LiB⁷⁺ at a bond length of 4, lowest δ state: finding a lower bound with a short, complete proof

An electron moves around two fixed nuclei on the z axis: A, of charge 5, at z = −2, and B, of charge 3, at z = 2. The boron nucleus is A, not B. The electron's distances are a from A and b from B. E is the lowest level with angular momentum 2 about the z axis. In atomic units, without the constant Coulomb energy between A and B,
  H = −∇²/2 + V, with V = −5/a − 3/b.
A large variational calculation gives E ≈ −2.10391 (computed), and the continuum for this symmetry starts at 0. The task is to prove a lower bound without a basis set, and to find an upper bound.

Use the prolate spheroidal coordinates λ = (a + b)/4 and μ = (a − b)/4, and let p = λ² − μ², so that λ ≥ 1, −1 ≤ μ ≤ 1 and V = μ/p − 4λ/p. The lowest state is unique and has no nodes beyond those that its symmetry forces, so it is χ times a function of λ and μ, where χ = (x + iy)². As ∇²χ = 0, ∇²(χf) = χΔf, where Δf = ∇²f + 2∇χ·∇f/χ. Then
  |∇λ|² = (λ² − 1)/(4p), |∇μ|² = (1 − μ²)/(4p), ∇λ·∇μ = 0, Δλ = 3λ/(2p), Δμ = −3μ/(2p).

The local energy of φ = χ exp(−S) is
  W = Hφ/φ = V + ΔS/2 − |∇S|²/2.
For any state ψ of this form, integration by parts gives ⟨ψ|H − W|ψ⟩ = ∫|∇ψ − ψ∇φ/φ|²/2 ≥ 0, so E ≥ inf W (Barta's inequality). Here S must be finite inside the region. It may have cusps, but no kink across a surface, which would add a delta function to W. To be checked by hand, the proof must be short, so allow at most 25 terms in the numerator of W minus a constant, as one fraction in λ and μ. Limits are for ε → 0⁺. Proved bounds are rounded outwards, the window comes from the printed bounds, and its percentage is rounded up.

A beam search adds simple terms to S one at a time, within that limit, with constants sized from the variational calculation. At each step it keeps up to three forms of S, judged by their gap to the computed E and the length of the numerator, and in all it tries about 120. The steps below retrace the winning form, and show in hindsight that all but the last fall short of the final bound. Each new term is compared with others that are picked afterwards, from those that do clearly worse, or from the best few of those that are too long for the search.

Start with S = αλ + βμ, for which
  W = −α²(λ² − 1)/(8p) − β²(1 − μ²)/(8p) + (3α − 16)λ/(4p) + (4 − 3β)μ/(4p).
A search over simple configurations finds a few that bound inf W from above.
  At λ = 1 + ε, μ = −1 (at A), εW tends to C₁ = 3α/8 + 3β/8 − 5/2, which must not be negative.
  At λ = 1.5, μ = 1 (on the axis, 1.0 from B), W is W₁ = −α²/8 + 9α/10 − 3β/5 − 4.
So inf W ≤ W₁ + 8C₁/5 = −α²/8 + 3α/2 − 8 = −7/2 − (α − 6)²/8. Whatever the coefficients, that is at most −3.5.

Some candidates for a term γf, with all the coefficients optimized (computed):
  f | terms in the numerator | best γ | inf W
  ln(2 − μ) | 11 | 6.3 | −2.13
  ln(1 + λ² − μ²) | 22 | 3.0 | −2.34
  μ⁶ | 11 | −0.71 | −2.38
Another candidate within the limit, 1/(2 − μ), does better at this step. But the winning form has f = ln(2 − μ), for which Δf = (6μ/(2 − μ) − (1 − μ²)/(2 − μ)²)/(4p), so that S = αλ + βμ + γ ln(2 − μ) and
  W = −α²(λ² − 1)/(8p) + (3α − 16)λ/(4p) + (4 − 3β)μ/(4p) + 3γμ/(4p(2 − μ)) − γ(1 − μ²)/(8p(2 − μ)²) − (1 − μ²)(β − γ/(2 − μ))²/(8p).
A search over simple configurations finds a few that bound inf W from above.
  At λ = 1.5, μ = −2/3 (1.7 from A), W is W₁ = −9α²/104 − β²/26 + 3βγ/104 − 9γ²/1664 + 81α/130 + 18β/65 − 909γ/8320 − 48/13.
  At λ = 1.5, μ = 0.5 (2.0 from B), W is W₂ = −5α²/64 − 3β²/64 + βγ/16 − γ²/48 + 9α/16 − 3β/16 + 5γ/48 − 11/4.
So inf W ≤ 11W₁/12 + W₂/12 = −857α²/9984 − 391β²/9984 + 79βγ/2496 − 401γ²/59904 + 2571α/4160 + 991β/4160 − 27397γ/299520 − 2255/624, which is concave. Whatever the coefficients, that is at most −2.119.

Some candidates for a term δf, with all the coefficients optimized (computed):
  f | terms in the numerator | best δ | inf W
  ln(5 + λ²) | 27 | 1.4 | −2.1142
  ln(1 + λ) | 16 | −1.0 | −2.1130
  λμ² | 20 | 0.075 | −2.1233
  1/λ | 23 | 0.22 | −2.1160
  λ² | 17 | no gain (meaning under about 1% of what is left to gain)
  μ³ | 15 | −0.045 | −2.1210
The winning form has f = ln(1 + λ), for which Δf = (6λ/(1 + λ) − (λ² − 1)/(1 + λ)²)/(4p), so that S = αλ + βμ + γ ln(2 − μ) + δ ln(1 + λ) and
  W = (3α − 16)λ/(4p) + (4 − 3β)μ/(4p) + 3δλ/(4p(1 + λ)) − δ(λ² − 1)/(8p(1 + λ)²) + 3γμ/(4p(2 − μ)) − γ(1 − μ²)/(8p(2 − μ)²) − (α + δ/(1 + λ))²(λ² − 1)/(8p) − (1 − μ²)(β − γ/(2 − μ))²/(8p).
A search over simple configurations finds a few that bound inf W from above.
  At λ = 1.5, μ = −2/3 (1.7 from A), W is W₁ = −9α²/104 − 9αδ/130 − β²/26 + 3βγ/104 − 9γ²/1664 − 9δ²/650 + 81α/130 + 18β/65 − 909γ/8320 + 153δ/650 − 48/13.
  At λ = 1/ε + 1, μ = 1 (far away, on the axis, on the side of B), W tends to W₂ = −α²/8.
  At λ = 1.25, μ = −0.5 (1.5 from A), W is W₃ = −3α²/56 − αδ/21 − β²/14 + 2βγ/35 − 2γ²/175 − 2δ²/189 + 5α/7 + 2β/7 − 22γ/175 + 58δ/189 − 88/21.
  At λ = 2, μ = 2/3 (2.7 from B), W is W₄ = −27α²/256 − 9αδ/128 − 5β²/256 + 15βγ/512 − 45γ²/4096 − 3δ²/256 + 27α/64 − 9β/64 + 387γ/4096 + 33δ/256 − 33/16.
So inf W ≤ 17W₁/25 + W₂/50 + W₃/5 + W₄/10 = −96221α²/1164800 − 555889αδ/8736000 − 49379β²/1164800 + 15829βγ/465920 − 658087γ²/93184000 − 9988127δ²/786240000 + 886321α/1456000 + 336901β/1456000 − 8385431γ/93184000 + 184237909δ/786240000 − 776437/218400, which is concave. Whatever the coefficients, that is at most −2.1106.

Some candidates for a term ηf, with all the coefficients optimized (computed):
  f | terms in the numerator | best η | inf W
  ln(2 + μ) | 20 | −0.36 | −2.1084
  μ³ | 24 | −0.044 | −2.1074
  ln(0.3 + μ²) | 32 | −0.066 | −2.1076
  μ² | 20 | 0.23 | −2.1066
  μ⁴/λ² | 50 | 0.017 | −2.1115
The winning form has f = μ², for which Δf = (1 − 7μ²)/(2p), so that S = αλ + βμ + γ ln(2 − μ) + δ ln(1 + λ) + ημ².
The optimum has α ≈ 4.11, β ≈ 6.34, γ ≈ 8.39, δ ≈ −1.02 and η ≈ 0.226. To leave room to round the coefficients, aim for E ≥ −2.107. No short proof of that is found, so settle for E ≥ −2.108.

Round the coefficients to fractions one at a time, optimizing the rest again. Repeat with larger denominators, and keep the shortest proof found. With S = 4.1λ + 6.33μ + 8.37 ln(2 − μ) − ln(1 + λ) + 0.225μ²,
  p(V + 2.108) = 2.108λ² − 4λ + μ − 2.108μ²
  pΔS/2 = 3.075λ − 0.75λ/(1 + λ) + 0.125(λ² − 1)/(1 + λ)² + 0.05625(1 − μ²) − 4.7475μ − 0.3375μ² + 6.2775μ/(2 − μ) − 1.04625(1 − μ²)/(2 − μ)²
  p|∇S|²/2 = 0.125(4.1 − 1/(1 + λ))²(λ² − 1) + 0.125(1 − μ²)(6.33 + 0.45μ − 8.37/(2 − μ))²
The variables separate, as p(W + 2.108) = F + G with
  F = 2.10125 − 0.925λ + 0.00675λ² − 1.025/(1 + λ) − 0.75λ/(1 + λ) + 1.025λ²/(1 + λ)
  G = 0.05625(1 − μ²) − 3.7475μ − 2.4455μ² + 6.2775μ/(2 − μ) − 1.04625(1 − μ²)/(2 − μ)² − 0.125(1 − μ²)(6.33 + 0.45μ − 8.37/(2 − μ))²
Numerically, F is lowest near λ = 1.50, at 0.79144, and G near μ = −1.00, at −0.79050. As p > 0, it is enough to prove F ≥ 0.791 and G ≥ −0.791.
Clearing the denominators of F,
  N = 4000(1 + λ)(F − 0.791) = 1141 − 1459λ + 427λ² + 27λ³
Put λ = 1 + w, with w ≥ 0. Then
  N = 136 − 524w + 508w² + 27w³
    Its terms come closest to cancelling near w = 0.5, so try simple squares, including some that are small there, and choose among them by linear programming:
    = (1 − 2w)²(133 + 6w) + 3 + 2w + 3w³
Clearing the denominators of G,
  M = 80000(2 − μ)²(0.791 + G) = 3379 − 26μ − 24278μ² − 14004μ³ + 54074μ⁴ + 48870μ⁵ + 2025μ⁶
Put μ = 1 − 2v, with 0 ≤ v ≤ 1. Then
  M = 70040 − 764404v + 3108916v² − 5851936v³ + 5260784v⁴ − 1952640v⁵ + 129600v⁶
    = (1 − v)(760 + 3v²)(9 − 45v + 44v²)² + 1400(1 − v)²(2 − 9v + 9v²)² + 310(1 − v)²(3 − 11v)² + 70v³(3 − 5v²)² + (1 − v)²(70 + 524v + 1711v² + 3805v³ + 6532v⁴ + 4010v⁵) + 20 + 12v + 48v⁷
In the final forms, every term is a product of squares and of factors that are nonnegative in the allowed ranges, so W ≥ −2.108 everywhere, and E ≥ −2.108.

For an upper bound, try ψ = χP exp(−S), with S = αλ and P a polynomial. With the parameters optimized (computed), a constant polynomial gives −1.87293. Add up to three more terms, one at a time, for as long as each closes at least 5% of the gap to the computed E and leaves the working short.
For the first of them, 10 candidates are tried. The best, and a few of those that do clearly worse, would give:
  μ: −1.98257
  λ²μ²: −1.90014
  μ³: −1.93965
  μ²: −1.90721
Keep μ.
The other nine are tried for the next term, and are listed in the same way:
  μ³: −1.99119
  λ²μ²: −2.04988
  μ²: −2.06715
Keep μ².
The other eight are tried for the next term, and are listed in the same way:
  μ³: −2.09605
  μ⁴: −2.06966
  λ²: −2.06716
Keep μ³.

Take S = 11λ/3 and P = 2 − 4μ + 9μ² − 8μ³. By the variational principle E ≤ ⟨WP² + |∇P|²/2⟩/⟨P²⟩, where ⟨X⟩ is the mean of X with weight |χ|² exp(−2S). Here
  W = V + ΔS/2 − |∇S|²/2 = (121 − 90λ + 72μ − 121λ²)/(72p)
  P² = 4 − 16μ + 52μ² − 104μ³ + 145μ⁴ − 144μ⁵ + 64μ⁶
  |∇P|²/2 = (4 − 36μ + 125μ² − 180μ³ + 15μ⁴ + 216μ⁵ − 144μ⁶)/(2p)
The volume element times |χ|² is proportional to (1 − μ²)²(λ² − 1)²(λ² − μ²), with μ from −1 to 1 and λ from 1 to ∞. Every integrand is then a polynomial times exp(−kλ), and the integrals Aₙ of λⁿ exp(−kλ) obey Aₙ = A₀ + nAₙ₋₁/k.
With the exact means, ⟨P²⟩ ≈ 17.71093 and ⟨WP² + |∇P|²/2⟩ ≈ −37.11434, which proves E ≤ −2.09556.

Together, −2.108 ≤ E ≤ −2.09556, a window of 0.01244. The continuum for this symmetry starts at 0, so the state is bound, and the window is at most 0.60% of its binding energy.